He₂³⁺ at a bond length of 1.5 in a magnetic field of 20, m = −1: finding a lower bound with a short, complete proof

An electron moves around two fixed nuclei on the z axis: A, of charge 2, at z = −0.75, and B, of charge 2, at z = 0.75. Its distances are a from A, b from B and ρ from the axis. A magnetic field of strength 20 is parallel to z. In the symmetric gauge, and with spin left out, it adds 20²/8 times the squared distance from the axis, and 20/2 times the angular momentum about it. E is the lowest level with angular momentum −1 about the z axis. In atomic units, without the constant Coulomb energy between A and B,
  H = −∇²/2 + V, with V = −2/a − 2/b − 10 + 50ρ².
A large variational calculation gives a computed E, which guides the searches but is not used in the proofs. The task is to prove a lower bound without a basis set, and to find an upper bound.

Use the prolate spheroidal coordinates λ = 2(a + b)/3 and μ = 2(a − b)/3, and let p = λ² − μ², so that λ ≥ 1, −1 ≤ μ ≤ 1 and V = 225(1 − μ²)(λ² − 1)/8 − 10 − 16λ/(3p). The lowest state is unique and has no nodes beyond those that its symmetry forces, so it is χ times a function of λ and μ that is even in μ, where χ = x − iy. As ∇²χ = 0, ∇²(χf) = χΔf, where Δf = ∇²f + 2∇χ·∇f/χ. Then
  |∇λ|² = 16(λ² − 1)/(9p), |∇μ|² = 16(1 − μ²)/(9p), ∇λ·∇μ = 0, Δλ = 64λ/(9p), Δμ = −64μ/(9p).

The local energy of φ = χ exp(−S) is
  W = Hφ/φ = V + ΔS/2 − |∇S|²/2.
For any state ψ of this form, integration by parts gives ⟨ψ|H − W|ψ⟩ = ∫|∇ψ − ψ∇φ/φ|²/2 ≥ 0, so E ≥ inf W (Barta's inequality). Here S must be finite inside the region. It may have cusps, but no kink across a surface, which would add a delta function to W. To be checked by hand, the proof must be short, so allow at most 20 terms in the numerator of W minus a constant, as one fraction in λ and μ. Limits are for ε → 0⁺. Proved bounds are rounded outwards, the window comes from the printed bounds, and its percentage is rounded up.

A beam search adds simple terms to S one at a time, within that limit, with constants sized from the variational calculation. At each step it keeps up to three forms of S, judged by their gap to the computed E and the length of the numerator, and in all it tries about 70. The steps below retrace the winning form, and show in hindsight that all but the last fall short of the final bound. Each new term is compared with others that are picked afterwards, from those that do clearly worse, or from the best few of those that are too long for the search.

Start with S = αλ, for which
  W = −8α²(λ² − 1)/(9p) + 225(1 − μ²)(λ² − 1)/8 − 10 + 16(2α − 3)λ/(9p).
A search over simple configurations finds one that bounds inf W from above.
  At λ = 1/ε + 1, μ = 1 (far away, on the axis, on the side of B), W tends to W₁ = −8α²/9 − 10.
So inf W ≤ W₁ = −10 − 8α²/9. Whatever the coefficients, that is at most −10.

Some candidates for a term βf, with all the coefficients optimized (computed):
  f | terms in the numerator | best β | inf W
  μ²/(3 + λ) | 25 | −1.3 | −11.6
  λμ⁴ | 13 | −2.3 | −10.2
  μ² | 8 | −0.26 | −11.5
  ln(1 + μ²) | 17 | −0.38 | −11.6
  μ²(1 − μ²)(λ² − 1)/λ | 27 | no gain (meaning under about 1% of what is left to gain)
  (1 − μ²)(λ² − 1) | 11 | 2.3 | 3.6
The winning form has f = (1 − μ²)(λ² − 1), for which Δf = 128/9, so that S = αλ + β(1 − μ²)(λ² − 1) and
  W = 225(1 − μ²)(λ² − 1)/8 − 10 + 16(2α − 3)λ/(9p) + 64βλ²(1 − μ²)/(9p) + 64βμ²(λ² − 1)/(9p) − 32β²μ²(1 − μ²)(λ² − 1)²/(9p) − 8(α + 2βλ(1 − μ²))²(λ² − 1)/(9p).
A search over simple configurations finds a few that bound inf W from above.
  At λ = 1.25, μ = 0.75 (0.38 from B), W is W₁ = −α²/2 − 35αβ/32 − 7β²/8 + 40α/9 + 64β/9 − 59875/6144.
  At λ = 1.5, μ = 0.5 (0.75 from B), W is W₂ = −5α²/9 − 5αβ/2 − 10β²/3 + 8α/3 + 64β/9 + 1583/128.
So inf W ≤ 9W₁/10 + W₂/10 = −91α²/180 − 79αβ/64 − 269β²/240 + 64α/15 + 64β/9 − 154297/20480, which is concave. Whatever the coefficients, that is at most 3.94.

Some candidates for a term γf, with all the coefficients optimized (computed):
  f | terms in the numerator | best γ | inf W
  μ² | 12 | −0.26 | 3.87
  λμ⁴ | 18 | −0.068 | 3.65
  ln(0.5 + λ²μ²) | 27 | −0.33 | 4.16
Another candidate within the limit, ln(0.5 + μ²), does better at this step. But the winning form has f = μ², for which Δf = 32(1 − 5μ²)/(9p), so that S = αλ + β(1 − μ²)(λ² − 1) + γμ² and
  W = 16γ(1 − μ²)/(9p) + 225(1 − μ²)(λ² − 1)/8 − 10 + 16(2α − 3)λ/(9p) + 64βλ²(1 − μ²)/(9p) + 64βμ²(λ² − 1)/(9p) − 64γμ²/(9p) − 8(α + 2βλ(1 − μ²))²(λ² − 1)/(9p) − 8(1 − μ²)(2γμ − 2βμ(λ² − 1))²/(9p).
A search over simple configurations finds a few that bound inf W from above.
  At λ = 1, μ = 1 − ε (at B), εW tends to C₁ = 16α/9 − 32γ/9 − 8/3, which must not be negative.
  At λ = 1.25, μ = 2/3 (0.44 from B), W is W₁ = −72α²/161 − 200αβ/161 − 10β²/9 + 1280βγ/1449 − 10240γ²/13041 + 640α/161 + 64β/9 − 2816γ/1449 − 147835/20608.
So inf W ≤ W₁ + 3240C₁/29141 = −72α²/161 − 200αβ/161 − 10β²/9 + 1280βγ/1449 − 10240γ²/13041 + 121600α/29141 + 64β/9 − 613376γ/262269 − 27864055/3730048, which is concave. Whatever the coefficients, that is at most 4.01.

Some candidates for a term δf, with all the coefficients optimized (computed):
  f | terms in the numerator | best δ | inf W
  μ²/λ | 20 | 0.57 | 3.89
  1/(3 + μ) + 1/(3 − μ) | 32 | 31 | 4.18
  λμ⁴ | 19 | 0.26 | 4.30
The winning form has f = λμ⁴, for which Δf = 64λ(μ² − 2μ⁴)/(3p), so that S = αλ + β(1 − μ²)(λ² − 1) + γμ² + δλμ⁴.
The optimum has α ≈ 0.971, β ≈ 2.44, γ ≈ −0.672 and δ ≈ 0.255. To leave room to round the coefficients, aim for E ≥ 4.25. No short proof of that is found, so settle for E ≥ 4.1. The best bound proved along the way is E ≥ 4.25, with S = λ + 49(1 − μ²)(λ² − 1)/20 − 13μ²/20 + λμ⁴/4, but its proof is not short enough to check by hand.

Round the coefficients to fractions one at a time, optimizing the rest again. Repeat with larger denominators, and keep the shortest proof found. With S = 9λ/10 + 5(1 − μ²)(λ² − 1)/2 − 7μ²/10 + λμ⁴/4,
  ∂S/∂λ = 9/10 + 5λ(1 − μ²) + μ⁴/4
  ∂S/∂μ = −5μ(λ² − 1) − 7μ/5 + λμ³
  ΔS = −16(7 − 18λ − 100λ² + 65μ² − 15λμ² + 30λμ⁴)/(45p)
Multiply W − 4.1 by D = 1800(λ² − μ²), which is positive, one part at a time:
  D(V − 4.1) = −9600λ − 76005λ² + 76005μ² + 50625λ⁴ − 50625μ⁴ − 50625λ⁴μ² + 50625λ²μ⁴
  DΔS/2 = −2240 + 5760λ + 32000λ² − 20800μ² + 4800λμ² − 9600λμ⁴
  D|∇S|²/2 = 4(18 + 100λ − 100λμ² + 5μ⁴)²(λ² − 1) + 64μ²(1 − μ²)(−18 + 25λ² − 5λμ²)²
    = −1296 − 14400λ − 38704λ² + 20736μ² + 14400λ³ + 14400λμ² + 40000λ⁴ + 22400λ²μ² − 21456μ⁴ − 14400λ³μ² + 7520λμ⁴ − 40000λ⁴μ² + 18320λ²μ⁴ − 12000λ³μ⁴ − 7520λμ⁶ + 1600λ²μ⁶ − 100μ⁸ + 12000λ³μ⁶ − 1500λ²μ⁸
  N = D(W − 4.1) = −944 + 10560λ − 5301λ² + 34469μ² − 14400λ³ − 9600λμ² + 10625λ⁴ − 22400λ²μ² − 29169μ⁴ + 14400λ³μ² − 17120λμ⁴ − 10625λ⁴μ² + 32305λ²μ⁴ + 12000λ³μ⁴ + 7520λμ⁶ − 1600λ²μ⁶ + 100μ⁸ − 12000λ³μ⁶ + 1500λ²μ⁸
Using the symmetry, put λ = 1 + v, with 0 ≤ μ ≤ 1 and v ≥ 0. Then
  N = 540 − 742v + 6244μ² + 15249v² − 53700μ²v + 28100v³ − 1984μ⁴ − 42950μ²v² + 10625v⁴ + 83490μ⁴v − 28100μ²v³ − 6080μ⁶ + 68305μ⁴v² − 10625μ²v⁴ − 31680μ⁶v + 12000μ⁴v³ + 1600μ⁸ − 37600μ⁶v² + 3000μ⁸v − 12000μ⁶v³ + 1500μ⁸v²
    = (1 − μ²)(5 − 14v)²(9 + 320μ² + 50v² + 12μ⁶) + 20(1 − μ²)(4μ² − 5v)²(5 + 70v + μ⁴) + 2(1 − μ²)(15 + 25v + 400v² + 3μ⁴v)(3 − 7μ²)² + 100(1 − μ²)²(4μ² − 5v)² + (1 − μ²)(45 + 44μ² + 384μ²v + 100v³ + 130μ⁴ + 1027μ²v² + 825v⁴ + 70μ⁴v + 20μ⁶ + 252μ⁴v² + 26μ⁶v + 12000μ⁴v³) + 68v + 35v² + 6μ²v + 617μ²v² + 320μ¹⁰ + 3852μ⁸v² + 294μ¹⁰v
In the final forms, every term is a product of squares and of factors that are nonnegative in the allowed ranges, so W ≥ 4.1 everywhere, and E ≥ 4.1.

For an upper bound, try ψ = χP exp(−S), with S = αλ and P a polynomial. With the parameters optimized (computed), a constant polynomial gives 6.177. Add up to three more terms, one at a time, for as long as each closes at least 5% of the gap to the computed E and leaves the working short.
For the first of them, eight candidates are tried. The best, and a few of those that do clearly worse, would give:
  λ³: 6.042
  λ: 6.045
  (1 − μ²)(λ² − 1): 5.784
  μ⁴: 6.156
Keep (1 − μ²)(λ² − 1).
The other seven are tried for the next term, and are listed in the same way:
  λ³: 5.493
  λ²μ²: 5.453
  λμ²: 5.520
  λ: 5.302
Keep λ.
The other six are tried for the next term, and are listed in the same way:
  λ³: 5.262
  μ⁴: 5.301
  λμ²: 5.302
Keep λ³.

Take S = 13λ/2 and P = 16 + 10(1 − μ²)(λ² − 1) − 18λ − λ³. By the variational principle E ≤ ⟨WP² + |∇P|²/2⟩/⟨P²⟩, where ⟨X⟩ is the mean of X with weight |χ|² exp(−2S). Here
  W = V + ΔS/2 − |∇S|²/2 = 338/(9p) − 305/8 + 160λ/(9p) − 338λ²/(9p) + 225λ²/8 + 225μ²/8 − 225λ²μ²/8
  P² = 36 − 216λ + 444λ² + 120μ² − 372λ³ − 360λμ² + 136λ⁴ + 80λ²μ² + 100μ⁴ − 20λ⁵ + 340λ³μ² + λ⁶ − 200λ⁴μ² − 200λ²μ⁴ + 20λ⁵μ² + 100λ⁴μ⁴
  |∇P|²/2 = −8(324 − 720λ + 184λ² − 400μ² + 600λ³ + 720λμ² − 499λ⁴ + 400μ⁴ + 120λ⁵ − 600λ³μ² − 9λ⁶ + 400λ⁴μ² − 400λ²μ⁴ − 120λ⁵μ²)/(9p)
The volume element times |χ|² is proportional to (1 − μ²)(λ² − 1)(λ² − μ²), with μ from 0 to 1 and λ from 1 to ∞. Every integrand is then a polynomial times exp(−kλ), and the integrals Aₙ of λⁿ exp(−kλ) obey Aₙ = A₀ + nAₙ₋₁/k.
With the exact means, ⟨P²⟩ ≈ 13.7796 and ⟨WP² + |∇P|²/2⟩ ≈ 72.6336, which proves E ≤ 5.272.

Together, 4.1 ≤ E ≤ 5.272, a window of 1.172. The continuum for this symmetry starts at 10, so the state is bound, and the window is at most 25% of its binding energy.